Five particles on a line with contact forces, of masses 2, 2, 2, 2 and 1

In the 1D continuum (ħ = 1), five particles with masses 2, 2, 2, 2 and 1 have
H = p₁²/4 + p₂²/4 + p₃²/4 + p₄²/4 + p₅²/2 − 2δ(x₁₂) − 4δ(x₁₃) − 4δ(x₁₄) − δ(x₁₅) − 4δ(x₂₃) − 4δ(x₂₄) − δ(x₂₅) + δ(x₃₄) − δ(x₃₅) − δ(x₄₅).
E is the bottom of the spectrum at zero total momentum, with no exchange symmetry imposed. Here xᵢⱼ = xᵢ − xⱼ.

Final and intermediate bounds are rounded outwards (lower ones down, upper ones up). Percentage gaps come from the printed bounds.

1. Pairs. If the momentum k is conjugate to a separation x, the lowest level of ak² − gδ(x) is −g²/(4a). A sum of such terms is at least the sum of their minima, and repulsions can be dropped. If each particle splits its kinetic energy equally among its attractive pairs, they get a = 1/8, 7/48, 7/48, 3/16, 7/48, 7/48, 3/16, 5/24, 5/24, and E ≥ −(4/(1/8) + 4·16/(7/48) + 2/(3/16) + 2/(5/24))/4 = −12892/105 ≥ −122.79.

2. Local energy. The kinks of ψ = exp(−(1/3)(6|x₁₂| + 12|x₁₃| + 12|x₁₄| + 2|x₁₅| + 12|x₂₃| + 12|x₂₄| + 2|x₂₅| − 3|x₃₄| + 2|x₃₅| + 2|x₄₅|)) cancel every δ. With the particles in a given order, ψ decays along each gap at a rate that sums the coefficients across it. Let Q = Σ (change of rate at a particle)²/(its mass). With rates in units of 1/3, Hψ/ψ = −(1/18)Q. Up to symmetry, with relative multiplicities marked ×, the orders are
12345 (×2): rates 32, 52, 27, 8; Q = 32²/2 + 20²/2 + 25²/2 + 19²/2 + 8² = 1269
12354 (×2): rates 32, 52, 27, 23; Q = 32²/2 + 20²/2 + 25²/2 + 4² + 23²/2 = 1305
12534 (×2): rates 32, 52, 52, 23; Q = 32²/2 + 20²/2 + 29²/2 + 23²/2 = 1397
13245 (×2): rates 32, 31, 27, 8; Q = 32²/2 + 1²/2 + 4²/2 + 19²/2 + 8² = 765
13254 (×2): rates 32, 31, 27, 23; Q = 32²/2 + 1²/2 + 4²/2 + 4² + 23²/2 = 801
13425 (×2): rates 32, 31, 36, 8; Q = 32²/2 + 1²/2 + 5²/2 + 28²/2 + 8² = 981
13452 (×2): rates 32, 31, 36, 32; Q = 32²/2 + 1²/2 + 5²/2 + 4² + 32²/2 = 1053
13524 (×2): rates 32, 31, 31, 23; Q = 32²/2 + 1²/2 + 8²/2 + 23²/2 = 809
13542: rates 32, 31, 31, 32; Q = 32²/2 + 1²/2 + 1²/2 + 32²/2 = 1025
15234 (×2): rates 32, 36, 52, 23; Q = 32²/2 + 4² + 16²/2 + 29²/2 + 23²/2 = 1341
15324 (×2): rates 32, 36, 31, 23; Q = 32²/2 + 4² + 5²/2 + 8²/2 + 23²/2 = 837
31245 (×2): rates 23, 31, 27, 8; Q = 23²/2 + 8²/2 + 4²/2 + 19²/2 + 8² = 549
31254 (×2): rates 23, 31, 27, 23; Q = 23²/2 + 8²/2 + 4²/2 + 4² + 23²/2 = 585
31425 (×2): rates 23, 31, 36, 8; Q = 23²/2 + 8²/2 + 5²/2 + 28²/2 + 8² = 765
31524: rates 23, 31, 31, 23; Q = 23²/2 + 8²/2 + 8²/2 + 23²/2 = 593
34125 (×2): rates 23, 52, 36, 8; Q = 23²/2 + 29²/2 + 16²/2 + 28²/2 + 8² = 1269
By Barta's inequality the worst order, 12534, gives E ≥ −(1/18)·1397 = −1397/18 ≥ −77.62.

3. The same ψ as a trial state. An order's weight is its relative multiplicity (1 unless marked) over the product of its rates:
Σ weights = 2/359424 + 2/1033344 + 2/1990144 + 2/214272 + 2/616032 + 2/285696 + 2/1142784 + 2/707296 + 1/984064 + 2/1377792 + 2/821376 + 2/154008 + 2/442773 + 2/205344 + 1/508369 + 2/344448 ≤ 0.000072583,
Σ weights·Q = 2538/359424 + 2610/1033344 + 2794/1990144 + 1530/214272 + 1602/616032 + 1962/285696 + 2106/1142784 + 1618/707296 + 1025/984064 + 2682/1377792 + 1674/821376 + 1098/154008 + 1170/442773 + 1530/205344 + 593/508369 + 2538/344448 ≥ 0.062513,
so E ≤ −(1/18)·0.062513/0.000072583 ≤ −47.84.

Result: −77.62 ≤ E ≤ −47.84. Relative to the trial state's total binding, 47.84, the gaps are 157% (equal shares) and 62.2% (local energy). Orders equivalent to 12534 hold 1.4% of ψ², and those equivalent to 31245, with the largest weight, hold 17.9%.

The same argument bounds each pair of fragments. Their largest Q (0 for one without attraction) add up to one of these values, each shown for one split:
2345 and 1: 26²/2 + 2² + 17²/2 + 11²/2 = 547
1245 and 3: 20²/2 + 8²/2 + 2² + 26²/2 = 574
1234 and 5: 30²/2 + 18²/2 + 27²/2 + 21²/2 = 1197
345 and 12: 1²/2 + 5²/2 + 4² + 6²/2 + 6²/2 = 65
245 and 13: 14²/2 + 14²/2 + 12²/2 + 12²/2 = 340
234 and 15: 24²/2 + 15²/2 + 9²/2 + 2²/2 + 2² = 447
125 and 34: 8²/2 + 8²/2 = 64
124 and 35: 18²/2 + 6²/2 + 24²/2 + 2²/2 + 2² = 474
So the break-up threshold is at least −(1/18)·1197 = −66.5, which is too low for −47.84 to prove binding.

Second case. Five particles with masses 2, 2, 2, 2 and 1 have
H = p₁²/4 + p₂²/4 + p₃²/4 + p₄²/4 + p₅²/2 − 6δ(x₁₂) − δ(x₁₃) − δ(x₁₄) − δ(x₂₃) − δ(x₂₄) − δ(x₃₄) − 6δ(x₃₅) − 6δ(x₄₅).

1. Pairs. If each particle splits its kinetic energy equally among its attractive pairs, they get a = 1/6, 7/48, 7/48, 7/48, 7/48, 1/8, 5/16, 5/16, and E ≥ −(36/(1/6) + 4/(7/48) + 1/(1/8) + 2·36/(5/16))/4 = −4216/35 ≥ −120.46.

2. Local energy. The kinks of ψ = exp(−(6|x₁₂| + |x₁₃| + |x₁₄| + |x₂₃| + |x₂₄| + |x₃₄| + 4|x₃₅| + 4|x₄₅|)) cancel every δ. With rates in units of 1, Hψ/ψ = −(1/2)Q. Up to symmetry, with relative multiplicities marked ×, the orders are
12345 (×2): rates 8, 4, 7, 8; Q = 8²/2 + 4²/2 + 3²/2 + 1²/2 + 8² = 109
12354 (×2): rates 8, 4, 7, 7; Q = 8²/2 + 4²/2 + 3²/2 + 7²/2 = 69
12534 (×2): rates 8, 4, 12, 7; Q = 8²/2 + 4²/2 + 8² + 5²/2 + 7²/2 = 141
13245 (×2): rates 8, 13, 7, 8; Q = 8²/2 + 5²/2 + 6²/2 + 1²/2 + 8² = 127
13254 (×2): rates 8, 13, 7, 7; Q = 8²/2 + 5²/2 + 6²/2 + 7²/2 = 87
13425 (×2): rates 8, 13, 16, 8; Q = 8²/2 + 5²/2 + 3²/2 + 8²/2 + 8² = 145
13452 (×2): rates 8, 13, 16, 8; Q = 8²/2 + 5²/2 + 3²/2 + 8² + 8²/2 = 145
13524 (×2): rates 8, 13, 13, 7; Q = 8²/2 + 5²/2 + 6²/2 + 7²/2 = 87
13542: rates 8, 13, 13, 8; Q = 8²/2 + 5²/2 + 5²/2 + 8²/2 = 89
15234 (×2): rates 8, 16, 12, 7; Q = 8²/2 + 8² + 4²/2 + 5²/2 + 7²/2 = 141
15324 (×2): rates 8, 16, 13, 7; Q = 8²/2 + 8² + 3²/2 + 6²/2 + 7²/2 = 143
31245 (×2): rates 7, 13, 7, 8; Q = 7²/2 + 6²/2 + 6²/2 + 1²/2 + 8² = 125
31254 (×2): rates 7, 13, 7, 7; Q = 7²/2 + 6²/2 + 6²/2 + 7²/2 = 85
31425 (×2): rates 7, 13, 16, 8; Q = 7²/2 + 6²/2 + 3²/2 + 8²/2 + 8² = 143
31524: rates 7, 13, 13, 7; Q = 7²/2 + 6²/2 + 6²/2 + 7²/2 = 85
34125 (×2): rates 7, 12, 16, 8; Q = 7²/2 + 5²/2 + 4²/2 + 8²/2 + 8² = 141
By Barta's inequality a worst order, 13425, gives E ≥ −(1/2)·145 = −72.5.

3. The same ψ as a trial state.
Σ weights = 2/1792 + 2/1568 + 2/2688 + 2/5824 + 2/5096 + 2/13312 + 2/13312 + 2/9464 + 1/10816 + 2/10752 + 2/11648 + 2/5096 + 2/4459 + 2/11648 + 1/8281 + 2/10752 ≤ 0.0061530,
Σ weights·Q = 218/1792 + 138/1568 + 282/2688 + 254/5824 + 174/5096 + 290/13312 + 290/13312 + 174/9464 + 89/10816 + 282/10752 + 286/11648 + 250/5096 + 170/4459 + 286/11648 + 85/8281 + 282/10752 ≥ 0.66152,
so E ≤ −(1/2)·0.66152/0.0061530 ≤ −53.75.

Result: −72.5 ≤ E ≤ −53.75. Relative to the trial state's total binding, 53.75, the gaps are 124% (equal shares) and 34.9% (local energy). Orders equivalent to 13425 hold 2.4% of ψ², and those equivalent to 12354, with the largest weight, hold 20.7%.

The same argument bounds each pair of fragments. Their largest Q add up to one of these values, each shown for one split:
2345 and 1: 2²/2 + 8² + 4²/2 + 6²/2 = 92
1245 and 3: 7²/2 + 4²/2 + 7²/2 + 4² = 73
1234 and 5: 8²/2 + 1²/2 + 1²/2 + 8²/2 = 65
345 and 12: 5²/2 + 3²/2 + 8² + 6²/2 + 6²/2 = 117
245 and 13: 1²/2 + 4² + 5²/2 + 1²/2 + 1²/2 = 30
234 and 15: 2²/2 + 2²/2 = 4
125 and 34: 6²/2 + 6²/2 + 1²/2 + 1²/2 = 37
So the break-up threshold is at least −(1/2)·117 = −58.5, which is too low for −53.75 to prove binding.

Third case. Five particles with masses 2, 2, 2, 2 and 1 have
H = p₁²/4 + p₂²/4 + p₃²/4 + p₄²/4 + p₅²/2 − δ(x₁₂) − 2δ(x₁₃) − 2δ(x₁₄) − 2δ(x₁₅) − 2δ(x₂₃) − 2δ(x₂₄) − 2δ(x₂₅) − 2δ(x₃₄) − 3δ(x₃₅) − 3δ(x₄₅).

1. Pairs. If each particle splits its kinetic energy equally among its pairs, they get a = 1/8, 1/8, 1/8, 3/16, 1/8, 1/8, 3/16, 1/8, 3/16, 3/16, and E ≥ −(1/(1/8) + 5·4/(1/8) + 2·4/(3/16) + 2·9/(3/16))/4 = −230/3 ≥ −76.67.

2. Local energy. The kinks of ψ = exp(−(1/3)(3|x₁₂| + 6|x₁₃| + 6|x₁₄| + 4|x₁₅| + 6|x₂₃| + 6|x₂₄| + 4|x₂₅| + 6|x₃₄| + 6|x₃₅| + 6|x₄₅|)) cancel every δ. With rates in units of 1/3, Hψ/ψ = −(1/18)Q. Up to symmetry, with relative multiplicities marked ×, the orders are
12345 (×2): rates 19, 32, 32, 20; Q = 19²/2 + 13²/2 + 12²/2 + 20² = 737
12354 (×2): rates 19, 32, 32, 24; Q = 19²/2 + 13²/2 + 8² + 24²/2 = 617
12534 (×2): rates 19, 32, 36, 24; Q = 19²/2 + 13²/2 + 4² + 12²/2 + 24²/2 = 641
13245 (×2): rates 19, 31, 32, 20; Q = 19²/2 + 12²/2 + 1²/2 + 12²/2 + 20² = 725
13254 (×2): rates 19, 31, 32, 24; Q = 19²/2 + 12²/2 + 1²/2 + 8² + 24²/2 = 605
13425 (×2): rates 19, 31, 31, 20; Q = 19²/2 + 12²/2 + 11²/2 + 20² = 713
13452 (×2): rates 19, 31, 31, 19; Q = 19²/2 + 12²/2 + 12² + 19²/2 = 577
13524 (×2): rates 19, 31, 31, 24; Q = 19²/2 + 12²/2 + 7²/2 + 24²/2 = 565
13542: rates 19, 31, 31, 19; Q = 19²/2 + 12²/2 + 12²/2 + 19²/2 = 505
15234 (×2): rates 19, 31, 36, 24; Q = 19²/2 + 12² + 5²/2 + 12²/2 + 24²/2 = 697
15324 (×2): rates 19, 31, 31, 24; Q = 19²/2 + 12² + 7²/2 + 24²/2 = 637
31245 (×2): rates 24, 31, 32, 20; Q = 24²/2 + 7²/2 + 1²/2 + 12²/2 + 20² = 785
31254 (×2): rates 24, 31, 32, 24; Q = 24²/2 + 7²/2 + 1²/2 + 8² + 24²/2 = 665
31425 (×2): rates 24, 31, 31, 20; Q = 24²/2 + 7²/2 + 11²/2 + 20² = 773
31524: rates 24, 31, 31, 24; Q = 24²/2 + 7²/2 + 7²/2 + 24²/2 = 625
34125 (×2): rates 24, 36, 31, 20; Q = 24²/2 + 12²/2 + 5²/2 + 11²/2 + 20² = 833
By Barta's inequality the worst order, 34125, gives E ≥ −(1/18)·833 = −833/18 ≥ −46.28.

3. The same ψ as a trial state.
Σ weights = 2/389120 + 2/466944 + 2/525312 + 2/376960 + 2/452352 + 2/365180 + 2/346921 + 2/438216 + 1/346921 + 2/508896 + 2/438216 + 2/476160 + 2/571392 + 2/461280 + 1/553536 + 2/535680 ≤ 0.000067716,
Σ weights·Q = 1474/389120 + 1234/466944 + 1282/525312 + 1450/376960 + 1210/452352 + 1426/365180 + 1154/346921 + 1130/438216 + 505/346921 + 1394/508896 + 1274/438216 + 1570/476160 + 1330/571392 + 1546/461280 + 625/553536 + 1666/535680 ≥ 0.045520,
so E ≤ −(1/18)·0.045520/0.000067716 ≤ −37.34.

Result: −46.28 ≤ E ≤ −37.34. Relative to the trial state's total binding, 37.34, the gaps are 105% (equal shares) and 23.9% (local energy). Orders equivalent to 34125 hold 5.5% of ψ², and those equivalent to 13452, with the largest weight, hold 8.5%.

The same argument bounds each pair of fragments. Their largest Q add up to one of these values, each shown for one split:
2345 and 1: 18²/2 + 6²/2 + 8²/2 + 16² = 468
1245 and 3: 18²/2 + 1²/2 + 5²/2 + 14² = 371
1234 and 5: 15²/2 + 9²/2 + 6²/2 + 18²/2 = 333
345 and 12: 12²/2 + 12² + 3²/2 + 3²/2 = 225
245 and 13: 12²/2 + 2²/2 + 10² + 6²/2 + 6²/2 = 210
234 and 15: 12²/2 + 12²/2 + 4²/2 + 4² = 168
125 and 34: 7²/2 + 1²/2 + 8² + 6²/2 + 6²/2 = 125
124 and 35: 9²/2 + 3²/2 + 12²/2 + 6²/2 + 6² = 171
So the break-up threshold is at least −(1/18)·468 = −26, and the cluster is bound by at least 11.34.